Whole electrons as constraints: triplet NO⁻ as its bond stretches, (8e, 6o)

The bond length is set to r = 1.25, 2.5, 3.1 and 4 Å. At each point H is the Coulomb Hamiltonian of 8 electrons in the 6 active orbitals of a ³A₂ CASSCF/cc-pVDZ solution, with 4 inner orbitals (4 a₁) kept full. This finite model is defined by its integrals in double precision, and its lower bounds say nothing about the continuum.

The active orbitals are rotated to diagonalize their Löwdin population on one side of the bond, A (N), assigned to A if that exceeds ½, and made natural within each side. At 4 Å, A has orbitals 1, 2 and 3 of these (C2v labels):
1 (a₁): N 2pσ
2 (b₁): N 2pπ
3 (b₂): N 2pπ
4 (b₁): O 2pπ
5 (b₂): O 2pπ
6 (a₁): O 2pσ

E(r) is H's lowest triplet eigenvalue, in millihartree (mEh) from −129.270 hartree, and the stretching energy is E(4 Å) − E(1.25 Å). Do the density-matrix lower bounds share out fractions of an electron, and what does it buy to forbid that?

Energy bounds are rounded outwards (lower ones down, upper ones up). The gaps and percentages that follow come from the printed numbers.

⟨H⟩ is linear in the one- and two-electron density matrices (the moments), so its minimum under conditions that every state obeys is a lower bound, here certified in interval arithmetic. The minimizing moments are called the optimum. With annihilators a, occupations n = a†a and their total N, ⟨B†B⟩ ≥ 0 for any linear combination B of monomials aa (D), a†a† (Q) or a†a (G). For aaa (T1) or a†aa (T2), the three-electron terms cancel in ⟨B†B + BB†⟩ ≥ 0. With S_z = S = 1, the sum rules are ⟨X(N↑ − 5)⟩ = ⟨X(N↓ − 3)⟩ = ⟨XS₊⟩ = 0 for X = 1 or a†a.

A count K, meaning a sum of occupations with integer coefficients, has integer eigenvalues, so ⟨(K − j)(K − j − 1)⟩ ≥ 0 for every whole j. This cut is linear in the moments. It says that if ⟨K⟩ has the fractional part f, then K's variance is at least f(1 − f), where G only asks for 0.

Full CI gives a numerically exact trial state Ψ, and a stretching energy of 162.822 mEh. Each lower bound below is followed by its gap to the trial energy, as a share of that. N_A counts the active electrons on A, and is listed by its mean and variance (rounded and uncertified). A ! marks a variance that no state could have.
r | E ≤ | N_A in Ψ | E ≥ by DQG | its N_A | E ≥ by DQG+T1+T2 | its N_A
1.25 Å | −0.195 | 3.514, 0.573 | −1.695 (0.92%) | 3.517, 0.561 | −0.325 (0.080%) | 3.514, 0.571
2.5 Å | 150.115 | 3.055, 0.062 | 136.39 (8.4%) | 3.235, 0.042 ! | 145.50 (2.8%) | 3.204, 0.055 !
3.1 Å | 159.452 | 3.009, 0.010 | 133.3 (16%) | 3.259, 0.006 ! | 146.20 (8.1%) | 3.243, 0.011 !
4 Å | 162.627 | 3.000, 0.000 | 127.5 (22%) | 3.282, 0.001 ! | 141.4 (13%) | 3.278, 0.004 !
So at 4 Å, DQG and DQG+T1+T2 share the charge between the sides as no state or mixture of states could.

At 4 Å, Ψ has the leading weights |111221⟩ 0.9997, |211220⟩ 0.0003 (digits are occupations), and the mean occupations 1.00, 1.00, 1.00, 2.00, 2.00, 1.00. The DQG optimum has 1.07, 1.11, 1.11, 1.68, 1.68, 1.35. A search over coefficients 0 and ±1 now adds, at first one at a time, cuts that are violated by over 0.001 (n with no arrow counts both spins). Each line describes the optimum under the cuts above it, only the first few are shown, and a sum marked ≈ was taken before rounding. From DQG, each line's cut is the best of up to six tried, except an opening one for N_A.

From DQG, where E ≥ 127.5:
K = N_A = n₁ + n₂ + n₃ has the mean 1.065 + 1.108 + 1.108 ≈ 3.282 and, from its terms' variances and covariances, the variance 0.061 + 0.096 + 0.096 + 2(−0.031 − 0.031 − 0.065) ≈ 0.001, below 0.282×0.718 = 0.202 (in Ψ, 3.000 and 0.000). Imposing ⟨(K − 3)(K − 4)⟩ ≥ 0 gives E ≥ 162.607, with 99.9% of the gap closed.

From DQG+T1+T2, where E ≥ 141.4:
K = N_A = n₁ + n₂ + n₃ has the mean 3.278 and the variance 0.004, below 0.278×0.722 = 0.201 (in Ψ, 3.000 and 0.000). Imposing ⟨(K − 3)(K − 4)⟩ ≥ 0 gives E ≥ 162.619, with 99.96% of the gap closed.

At 2.5 Å, the orbitals are 1 [N 2pσ, a₁], 2 [N 2pπ, b₁], 3 [N 2pπ, b₂], 4 [O 2pπ, b₁], 5 [O 2pπ, b₂] and 6 [O 2pσ, a₁], with the first 3 on A. Ψ has the leading weights |111221⟩ 0.932, |211220⟩ 0.050, |011222⟩ 0.0052, |112211⟩ 0.0045, and the mean occupations 1.04, 1.01, 1.01, 1.99, 1.99, 0.96. The DQG optimum has 1.09, 1.07, 1.07, 1.74, 1.74, 1.28.

From DQG, where E ≥ 136.39:
K = N_A = n₁ + n₂ + n₃ has the mean 1.094 + 1.071 + 1.071 ≈ 3.235 and, from its terms' variances and covariances, the variance 0.099 + 0.067 + 0.067 + 2(−0.035 − 0.035 − 0.027) ≈ 0.042, below 0.235×0.765 = 0.180 (in Ψ, 3.055 and 0.062). Imposing ⟨(K − 3)(K − 4)⟩ ≥ 0 gives E ≥ 146.66, with 75% of the gap closed.
K = n₂ + n₃ has the mean 2.0399 and the variance 0.0290, below 0.0399×0.9601 = 0.0383 (in Ψ, 2.0120 and 0.0120). Imposing ⟨(K − 2)(K − 3)⟩ ≥ 0 gives E ≥ 146.74, with 75% of the gap closed so far.

From DQG+T1+T2, where E ≥ 145.50:
K = N_A = n₁ + n₂ + n₃ has the mean 3.204 and the variance 0.055, below 0.204×0.796 = 0.162 (in Ψ, 3.055 and 0.062). Imposing ⟨(K − 3)(K − 4)⟩ ≥ 0 gives E ≥ 149.163, with 79% of the gap closed.
K = n₂ + n₃ has the mean 2.0329 and the variance 0.0299, below 0.0329×0.9671 = 0.0318 (in Ψ, 2.0120 and 0.0120). Imposing ⟨(K − 2)(K − 3)⟩ ≥ 0 gives E ≥ 149.200, with 80% of the gap closed so far.

The lower bounds after up to 8 such cuts each, with the share of each gap that the cut for N_A alone closes, and that all of them close (– if the search found none violated by over 0.001, or there was no gap):
r | DQG and cuts | N_A alone | all cuts | DQG+T1+T2 and cuts | N_A alone | all cuts
1.25 Å | −1.695 (0.92%) | – | – | −0.325 (0.080%) | – | –
2.5 Å | 146.79 (2.0%) | 75% (E ≥ 146.66) | 76% | 149.200 (0.56%) | 79% (E ≥ 149.163) | 80%
3.1 Å | 158.901 (0.34%) | 98% (E ≥ 158.897) | 98% | 159.272 (0.11%) | 99% (E ≥ 159.272) | 99%
4 Å | 162.607 (0.012%) | 99.9% (E ≥ 162.607) | 99.9% | 162.619 (0.0049%) | 99.96% (E ≥ 162.619) | 99.96%

At 4 Å, DQG with cuts (0.9 s, the whole search included) is tighter than DQG+T1+T2 without (1.3 s). In this orbital space the stretching energy is at least 127.5 − (−0.195) = 127.695 mEh by DQG, and at least 162.619 − (−0.195) = 162.814 by DQG+T1+T2 and cuts.